Two coupled potential curves

(a) A particle on the line with two internal states has H = −d²/dx² + [[V₁, C], [C, V₂]] (ħ²/2m = 1), with V₁ = 4x² + 4x, V₂ = 9x² − x + 4 and C = 5x. Enclose its lowest energy E₀.
(b) As in (a), with V₂ = 9x² − 2x + 4.
(c) As in (a), with V₂ = 9x² − 4x + 4.

Bounds are rounded outwards (lower ones down, upper ones up). Gaps and percentages come from the rounded numbers as printed.

(a) Each channel obeys −d²/dx² ≥ W′ − W² with a W of its own. So with Uᵢ = Vᵢ + Wᵢ′ − Wᵢ², H ≥ E if U₁ > E and (U₁ − E)(U₂ − E) ≥ C² everywhere.

Take W₁ = W₂ = 5x/3 + 11/12, and E = −2/3. Then
  U₁ − E = 11x²/9 + 17x/18 + 215/144 = (11/9)(x + 17/44)² + 173/132
  U₂ − E = 56x²/9 − 73x/18 + 791/144
  (U₁ − E)(U₂ − E) − C² = 616x⁴/81 + 149x³/162 − 1847x²/144 − 281x/324 + 170065/20736 = (x + 1)²[(616/81)(x − 2315/2464)² + 116005/266112] + (x − 7/16)² + 31/36
so E₀ ≥ −2/3 > −0.67.

Upper bound. Put exp(−a(x − bᵢ)²/2) in channel i, with overlap exp(−a(b₁ − b₂)²/4). For a = 2, b₁ = −2/3 and b₂ = −2/3, the channels' energies are 1 + 1 − 8/9 = 10/9 and 1 + 9/4 + 26/3 = 143/12, and their coupling is −10/3. So E₀ ≤ 469/72 − √((389/72)² + 100/9) < 0.17.

So −0.67 ≤ E₀ ≤ 0.17, a gap of 41% of the height above the lower adiabatic curve's minimum (2.04). Numerically (uncertified) E₀ ≈ 0.095. On the same scale the lower bound misses it by 38%, and the upper by 3.7%.

(b) Take W₁ = W₂ = 3x/2 + 1, and E = −2/3. Then
  U₁ − E = 7x²/4 + x + 7/6 = (7/4)(x + 2/7)² + 43/42
  U₂ − E = 27x²/4 − 5x + 31/6
  (U₁ − E)(U₂ − E) − C² = 189x⁴/16 − 2x³ − 157x²/12 − 2x/3 + 217/36 = (189/16)(x² − 16x/189 − 2/3)² + (9/7)(x − 7/9)² + 35x²/27
so E₀ ≥ −2/3 > −0.667.

Take W₁ = 3x/2 + 1 and W₂ = x + 1/2, and E = −1/2. Then
  U₁ − E = 7x²/4 + x + 1 = (7/4)(x + 2/7)² + 6/7
  U₂ − E = 8x² − 3x + 21/4
  (U₁ − E)(U₂ − E) − C² = 14x⁴ + 11x³/4 − 173x²/16 + 9x/4 + 21/4 = 14(x² + 11x/112 − 1/2)² + (841/448)(x + 28/29)² + 1053x²/896
so E₀ ≥ −1/2 = −0.5.

For a = 2, b₁ = −2/3 and b₂ = −2/3, the channels' energies are 1 + 1 − 8/9 = 10/9 and 1 + 9/4 + 28/3 = 151/12, and their coupling is −10/3. So E₀ ≤ 493/72 − √((413/72)² + 100/9) < 0.213.

So −0.500 ≤ E₀ ≤ 0.213, a gap of 35% of the height above the lower adiabatic curve's minimum (2.03). Numerically (uncertified) E₀ ≈ 0.1463. On the same scale the lower bounds −0.667 and −0.500 miss it by 40% and 32%, and the upper by 3.3%.

(c) Take W₁ = W₂ = 4x/3 + 2/3, and E = −2/3. Then
  U₁ − E = 20x²/9 + 20x/9 + 14/9 = (20/9)(x + 1/2)² + 1
  U₂ − E = 65x²/9 − 52x/9 + 50/9
  (U₁ − E)(U₂ − E) − C² = 1300x⁴/81 + 260x³/81 − 385x²/27 + 272x/81 + 700/81 = (1300/81)(x² + x/10 − 1/2)² + (44/27)(x + 67/44)² + 337/396
so E₀ ≥ −2/3 > −0.67.

Take W₁ = 3x/2 + 1 and W₂ = x/2 + 1/4, and E = −1/2. Then
  U₁ − E = 7x²/4 + x + 1 = (7/4)(x + 2/7)² + 6/7
  U₂ − E = 35x²/4 − 17x/4 + 79/16
  (U₁ − E)(U₂ − E) − C² = 245x⁴/16 + 21x³/16 − 759x²/64 + 11x/16 + 79/16 = (245/16)(x² + 3x/70 − 2/5)² + (29/80)(x + 97/58)² + 2735/1856
so E₀ ≥ −1/2 = −0.5.

For a = 2, b₁ = −2/3 and b₂ = −2/3, the channels' energies are 1 + 1 − 8/9 = 10/9 and 1 + 9/4 + 32/3 = 167/12, and their coupling is −10/3. So E₀ ≤ 541/72 − √((461/72)² + 100/9) < 0.30.

So −0.50 ≤ E₀ ≤ 0.30, a gap of 40% of the height above the lower adiabatic curve's minimum (2.02). Numerically (uncertified) E₀ ≈ 0.232. On the same scale the lower bounds −0.67 and −0.50 miss it by 45% and 36%, and the upper by 3.4%.